The transverse-field Ising model on a strip of 8 edge-sharing triangles, at Γ = 4

With Pauli matrices on 10 sites, H = C − Γ Σ Xᵢ and C = Σ J ZᵢZⱼ over 17 bonds:
J = −1 on the path 1–2–…–10, 1–3, 2–4, 3–5, 4–6, 5–7, 6–8, 7–9, 8–10
Bound the lowest energy E₀.

Bounds are rounded outwards (lower ones down, upper ones up), and the values g(b) are rounded down before they are summed. Errors come from the printed bounds.

C is least, −17, in 2 configurations, such as all up. So −17 − 10×4 = −57 ≤ E₀ ≤ −40, the energy with every X = 1. Give each site half of its bonds' energy, of size at most ½Σ|J|. Xᵢ anticommutes with that, so E₀ ≥ −2×√(4² + 1²) − 2×√(4² + 1.5²) − 6×√(4² + 2²) ≥ −43.624.

No off-diagonal element is positive, so E₀ ≥ min Hψ/ψ over configurations, for any ψ > 0 (Barta). Take ψ = r^(C/2) with r = 0.8734. If flipping site i raises C by 2bᵢ, then Hψ/ψ = Σ g(bᵢ) with g(b) = −b/2 − 4×0.8734ᵇ, which is at least −4.328 at b = 4, −4.166 at 3, −4.052 at 2, −3.994 at 1, −4 at 0, −4.08 at −1, −4.244 at −2, −4.504 at −3, −4.874 at −4. The worst configuration at each value of C:
C | configurations | down spins of the worst | Hψ/ψ
−17 | 2 | {} | 6g(4) + 2g(3) + 2g(2) ≥ −42.404
−13 | 4 | {1} | 5g(4) + g(3) + 2g(2) + g(1) + g(−2) ≥ −42.148
−11 | 18 | {2} | 4g(4) + g(3) + 3g(2) + g(0) + g(−3) ≥ −42.138
−9 | 18 | {3} | 3g(4) + g(3) + 3g(2) + g(1) + g(0) + g(−4) ≥ −42.174
−7 | 42 | {1,9} | 3g(4) + 3g(2) + g(1) + g(0) + g(−2) + g(−3) ≥ −41.882
−5 | 88 | {1,4} | 2g(4) + g(3) + 3g(2) + g(0) + g(−1) + g(−2) + g(−4) ≥ −42.176
−3 | 116 | {2,5} | g(4) + g(3) + 3g(2) + 3g(0) + g(−3) + g(−4) ≥ −42.028
−1 | 166 | {3,6} | g(3) + 3g(2) + g(1) + 3g(0) + 2g(−4) ≥ −42.064
1 | 212 | {2,3,6} | g(3) + 3g(2) + g(0) + g(−1) + 3g(−2) + g(−4) ≥ −42.008
3 | 196 | {1,4,7} | 2g(2) + g(1) + 3g(0) + g(−1) + g(−2) + 2g(−4) ≥ −42.17
5 | 122 | {2,5,8} | g(1) + 6g(0) + g(−3) + 2g(−4) ≥ −42.246
7 | 38 | {2,3,5,6,8,9} | 4g(0) + 2g(−1) + 2g(−2) + 2g(−4) ≥ −42.396
9 | 2 | {1,4,5,8,9} | 2g(−1) + 8g(−2) ≥ −42.112
So Barta's bound is E₀ ≥ −42.404.

The eigenvector certifies −41.32005 ≤ E₀ ≤ −41.32004. It has mean X ≈ 0.96, and weight ≈ 0.021 on the 2 minima of C. Optimized Barta and Rayleigh bounds, with sizes counted after symmetry, and errors from that upper end relative to the 1.32004 that it gains below −40:
  log ψ ∝ C (1 parameter): −42.397 (82%) and −41.302 (1.4%)
  a weight per bond (9 parameters): −42.304 (75%) and −41.303 (1.3%)
  + ZᵢZⱼ at distance 2 (16 parameters): −41.678 (27%) and −41.31918 (0.065%)
  + all ZᵢZⱼ (25 parameters): −41.464 (11%) and −41.31974 (0.023%)
  + any function of each bᵢ (32 parameters): −41.352 (2.4%) and −41.32002 (<0.01%)
Minimizing ⟨H⟩ subject only to ⟨O†O⟩ ≥ 0 needs no enumeration. It gives −41.368 (3.6%; 80 moments) with O spanned by 1 and single Paulis, −41.368 (3.6%; 194 moments) with bond ZZ too and −41.32041 (0.028%; 1354 moments, 0.9 s) with all bond strings.

The two simple lower bounds at other fields, each retuned:
Γ | anticommutation ≥ | r | Barta ≥ | E₀ ≤
0.25 | −17.20 | 0.43 | −17.19 | −17.09
1 | −19.86 | 0.625 | −19.19 | −18.58
3 | −34.67 | 0.833 | −33.32 | −31.93
10 | −101.52 | 0.9493 | −100.89 | −100.45